Order of two Bloch levels at k = (0, 0, 1/2) in a base-centred monoclinic lattice with space group C2/m

A particle in the infinite continuum has H = −∇² + V, with

V = −C₁ − 0.4 C₂
C₁ = cos(x − z) cos y
C₂ = cos(2x − z)

The coordinates are the phases bᵢ·r of the conventional cell's reciprocal basis, so ∇² = ∂x² + 0.5∂x∂z + 0.75∂y² + 2∂z², with energies in units of ħ²b₁²/2m. Reciprocal vectors G = (h, j, l) have integer entries with h + j even, and |G|² = h² + 0.5hl + 0.75j² + 2l².

At Bloch vector k = (0, 0, 1/2), sector A is even under (x, y, z) → (x, −y, z), and odd under (−x, −y, −z). Sector B is even under (−x, −y, −z) and (−x, y, −z). Bound their lowest levels, E_A and E_B, and Δ = E_B − E_A.

Bounds are rounded outwards (lower ones down, upper ones up). Percentages, and bounds on Δ for this V, come from the printed numbers.

Term by term, V ≥ v = −(1×1 + 0.4×1) = −1.4.

Sector A has symmetrized waves of kinetic energy 0.5, 2, 2.5, …, of which eight are needed.

function | kinetic energy t | mean square
f₁ = sin(z/2) | 0.5 | 1/2
f₂ = sin(x − z/2) cos y | 2 | 1/4
f₃ = cos 2y sin(z/2) | 3.5 | 1/4
f₄ = sin(2x − z/2) | 4 | 1/2
f₅ = sin(x − 3z/2) cos y | 5.5 | 1/4
f₆ = sin(2x − 3z/2) | 7 | 1/2
f₇ = sin(2x − 3z/2) cos 2y | 10 | 1/4
f₈ = sin(3x − 3z/2) cos y | 12 | 1/4

C₁f₁ = (1/2) f₂ − (1/2) f₅
C₂f₁ = (1/2) f₄ − (1/2) f₆
Vf₁ = −0.5 f₂ − 0.2 f₄ + 0.5 f₅ + 0.2 f₆
C₁f₂ = (1/4) f₁ + (1/4) f₃ + (1/4) f₆ + (1/4) f₇
C₂f₂ = −(1/2) f₂ + (1/2) f₈
Vf₂ = −0.25 f₁ + 0.2 f₂ − 0.25 f₃ − 0.25 f₆ − 0.25 f₇ − 0.2 f₈

So f₁ has energy θ = 0.5, and squared couplings (after normalization) w₂ = 0.5²/2 = 0.125, w₄ = 0.2² = 0.04, w₅ = 0.5²/2 = 0.125 and w₆ = 0.2² = 0.04. Orthogonal to f₁ and f₂, H ≥ t + v ≥ 2.5 − 1.4 = 1.1. So E = 0.374 is a lower bound if the Schur complement of H − E on f₁ and f₂ is nonnegative. Each other function lowers that by at most the product of its couplings over t + v − E, which leaves 1/2 × [[a, b], [b, c]], with
a = 0.126 − 0.04/2.226 − 0.125/3.726 − 0.04/5.226 ≥ 0.0668
c = 0.913 − 0.03125/1.726 − 0.0625/5.226 − 0.03125/8.226 − 0.02/10.226 ≥ 0.8771
|b| = |−0.25 + 0.05/5.226| ≤ 0.2405
As a > 0 and ac ≥ b², E_A ≥ 0.374. From above, f₁ + u f₂ has energy (0.5 − 0.5 u + 1.1 u²)/(1 + 0.5 u²), and u = 0.28 gives E_A ≤ 0.430.

Sector B starts at t = 0.5, 2, 2.5, …, of which eight are needed.

function | t | mean square
g₁ = cos(z/2) | 0.5 | 1/2
g₂ = cos(x − z/2) cos y | 2 | 1/4
g₃ = cos 2y cos(z/2) | 3.5 | 1/4
g₄ = cos(2x − z/2) | 4 | 1/2
g₅ = cos(x − 3z/2) cos y | 5.5 | 1/4
g₆ = cos(2x − 3z/2) | 7 | 1/2
g₇ = cos(2x − 3z/2) cos 2y | 10 | 1/4
g₈ = cos(3x − 3z/2) cos y | 12 | 1/4

C₁g₁ = (1/2) g₂ + (1/2) g₅
C₂g₁ = (1/2) g₄ + (1/2) g₆
Vg₁ = −0.5 g₂ − 0.2 g₄ − 0.5 g₅ − 0.2 g₆
C₁g₂ = (1/4) g₁ + (1/4) g₃ + (1/4) g₆ + (1/4) g₇
C₂g₂ = (1/2) g₂ + (1/2) g₈
Vg₂ = −0.25 g₁ − 0.2 g₂ − 0.25 g₃ − 0.25 g₆ − 0.25 g₇ − 0.2 g₈

Here θ = 0.5, and w₂ = 0.5²/2 = 0.125, w₄ = 0.2² = 0.04, w₅ = 0.5²/2 = 0.125 and w₆ = 0.2² = 0.04. Keeping g₁ and g₂, with E = 0.343 below 2.5 − 1.4:
a = 0.157 − 0.04/2.257 − 0.125/3.757 − 0.04/5.257 ≥ 0.0983
c = 0.7285 − 0.03125/1.757 − 0.0625/5.257 − 0.03125/8.257 − 0.02/10.257 ≥ 0.693
|b| = |−0.25 − 0.05/5.257| ≤ 0.2596
As a > 0 and ac ≥ b², E_B ≥ 0.343. From above, g₁ + u g₂ has energy (0.5 − 0.5 u + 0.9 u²)/(1 + 0.5 u²), and u = 0.36 gives E_B ≤ 0.411.

So far −0.087 ≤ Δ ≤ 0.037, which leaves the order open. Now let P project on a sector's n functions of least kinetic energy, listed above or not. Ritz's upper bound ignores the rest. Schur's lower bound keeps the couplings to them, but lowers V to −1.4 among them. Aronszajn's lowers W = V + 1.4 ≥ 0 to WP(PWP)⁻¹PW, and also bounds the second level, which Temple's inequality needs.

sector | n | Ritz (upper) | Schur | Aronszajn | Temple | (upper − best lower)/splitting | time
A | 1 | 0.50 | 0.16 | 0.20 | −0.29 | 1042% | 4 ms
A | 3 | 0.430 | 0.373 | 0.377 | 0.309 | 184% | 4 ms
A | 7 | 0.418 | 0.380 | 0.382 | 0.334 | 125% | 4 ms
A | 16 | 0.39078 | 0.39010 | 0.39012 | 0.38699 | 2.3% | 5 ms
A | 37 | 0.390223 | 0.390190 | 0.390191 | 0.389929 | 0.11% | 7 ms
A | 85 | 0.39019338 | 0.39019329 | 0.39019329 | 0.39019198 | 0.00031% | 14 ms
B | 1 | 0.50 | 0.16 | 0.20 | −0.29 | 1042% | 4 ms
B | 3 | 0.411 | 0.342 | 0.348 | 0.224 | 219% | 4 ms
B | 7 | 0.399 | 0.349 | 0.352 | 0.250 | 163% | 4 ms
B | 16 | 0.3625 | 0.3612 | 0.3612 | 0.3545 | 4.5% | 5 ms
B | 37 | 0.361459 | 0.361389 | 0.361390 | 0.360651 | 0.24% | 7 ms
B | 85 | 0.36139466 | 0.36139453 | 0.36139453 | 0.36139204 | 0.00045% | 14 ms

Hence −0.02879885 ≤ Δ ≤ −0.02879863, and B is lower. Among all the levels at this k (uncertified), E_A is band 2 and E_B is band 1.

First-order perturbation theory gives Δ = 0, missing the splitting. Second order gives 0.5 − 0.125/1.5 − 0.04/3.5 − 0.125/5 − 0.04/6.5 ≈ 0.374 for A, which is provably too low, by about 56% of |Δ|. For B it gives 0.5 − 0.125/1.5 − 0.04/3.5 − 0.125/5 − 0.04/6.5 ≈ 0.374, which is provably too high, by about 44% of |Δ|.

With λV in place of V, second order predicts Δ ≈ 0 at every λ.

λ | certified Δ
−1 | [0.0287, 0.0288]
0.25 | [−0.000504, −0.000503]
0.5 | [−0.00394, −0.00393]
1 | [−0.0288, −0.0287]
2 | [−0.170, −0.169]
4 | [−0.625, −0.624]